Making a bootstrap see the offset charge of two capacitively coupled Josephson junctions

Superconducting islands 1 and 2 and the ground, 0, are joined by the junctions 1–2 and 2–0. A junction of the default area, 1, has capacitance C and Josephson energy 0.5, in units of e²/2C. A further capacitance 0.5C joins each of 1–0 and 2–0. H = 4(n − g)ᵀc⁻¹(n − g) + V, where c is the capacitance matrix in units of C, nⱼ = −i ∂/∂φⱼ counts Cooper pairs, with no cut-off, the offset charges are g = (0.25, 0.75), and
  V = −0.5 cos φ₂ − 0.5 cos(φ₁ − φ₂).
Bound the ground energy E₀.

Bounds, including those on the charging energy, ε and the shift, are rounded outwards (lower ones down, upper ones up). Gaps and percentages come from the printed numbers.

Here c = [1.5, −1; −1, 2.5], so the charging energy at g = 0 is (40n₁² + 32n₁n₂ + 24n₂²)/11. With the offsets it is (40n₁² + 32n₁n₂ + 24n₂² − 44n₁ − 44n₂ + 22)/11. With uⱼ = exp(iφⱼ), n − g has the same commutators as n, so squares alone can't prove more than the ground energy at g = 0. But charges are integers, which makes each of these products P nonnegative:
  n₁(n₁ − 1), n₂(n₂ − 1), (n₁ + n₂ − 1)(n₁ + n₂ − 2), (n₁ − n₂)(n₁ − n₂ + 1)

Subtracting
  n₁(n₁ − 1) + 0.1n₂(n₂ − 1)
leaves the charging energy (290n₁² + 320n₁n₂ + 229n₂² − 330n₁ − 429n₂ + 220)/110, which is at least 0.1617 for all real n. Its offset can only raise the energy, so E₀ ≥ 0.1617 + min ε, where ε is the local energy of any exp F under (290n₁² + 320n₁n₂ + 229n₂²)/110 + V. Take
  F = 0.2 cos φ₂ + 0.22 cos(φ₁ − φ₂)
  ∂₁F = −0.22 sin(φ₁ − φ₂)
  ∂₂F = −0.2 sin φ₂ + 0.22 sin(φ₁ − φ₂)
  ε = (−46979 − 15180 cos φ₁ − 46000 cos φ₂ − 56100 cos(φ₁ − φ₂) + 22900 cos 2φ₂ + 15180 cos(φ₁ − 2φ₂) + 24079 cos(2φ₁ − 2φ₂))/550000
A sum of squares proves ε ≥ −0.27, so E₀ ≥ −0.1083. On the charge states (−1, 2), (0, 0), (0, 1), (0, 2), (1, 0),
  H = [50/11, 0, −0.25, 0, 0; 0, 2, −0.25, 0, 0; −0.25, −0.25, 2/11, −0.25, −0.25; 0, 0, −0.25, 30/11, 0; 0, 0, −0.25, 0, 18/11],
and the vector (0.06, 0.13, 1, 0.09, 0.16) gives E₀ ≤ 0.0721.

Level L imposes ⟨O†O⟩ ≥ 0 on products of up to L of V's exponentials, or up to L − 1 and one charge, and ⟨O†PO⟩ ≥ 0 on products of up to L − 1. The duals are checked exactly. The gap is the distance to the best upper bound, relative to the shift E₀(g) − E₀(0) ≈ 0.167.

L | free moments | lower bound without P | with P | gap | seconds
1 | 15 | −0.19 | −0.06 | 0.77 | 0.03
2 | 67 | −0.0995 | 0.0666 | 0.011 | 0.2
3 | 167 | −0.098626 | 0.068392 | 1.0×10⁻⁴ | 2
4 | 315 | −0.09861897 | 0.06840874 | 8.4×10⁻⁷ | 20

A trial state with all |nⱼ| ≤ 15 gives E₀ ≤ 0.06840888. At g = 0, the last bound without P and a similar trial state put E₀(0) in [−0.09861897, −0.09861891], so the shift lies in [0.16702765, 0.16702785]. At level 2 the heaviest term with P is about 1.1 O†PO, with P = n₁(n₁ − 1) and O ≈ 1 + 0.1u₂ − 0.1u₁⁻¹u₂, rounded to tenths and without any smaller terms.

kept at level 2 (selected cases) | lower bound | part of the full gain
no P | −0.0995 | 0%
only ⟨P⟩ ≥ 0 | 0.0379 | 82.7%
only single islands' P | 0.0666 | 100%
only P = n₁(n₁ − 1) | 0.0556 | 93.4%
only P = n₂(n₂ − 1) | −0.0126 | 52.3%
only P = (n₁ + n₂ − 1)(n₁ + n₂ − 2) | −0.0995 | 0%
everything | 0.0666 | 100%

The last optimum without P has ⟨n⟩ = g, and its least ⟨P⟩ is ⟨n₁(n₁ − 1)⟩ = −0.17, which no integer charge allows.

As the first offset varies, with the products P shifted to follow it:

g₁ | E₀, from level 2 and a trial state
0 | [0.0182, 0.0203]
0.2 | [0.0243, 0.0260]
0.4 | [0.2828, 0.2856]
0.6 | [0.5527, 0.5605]
0.8 | [0.2603, 0.2629]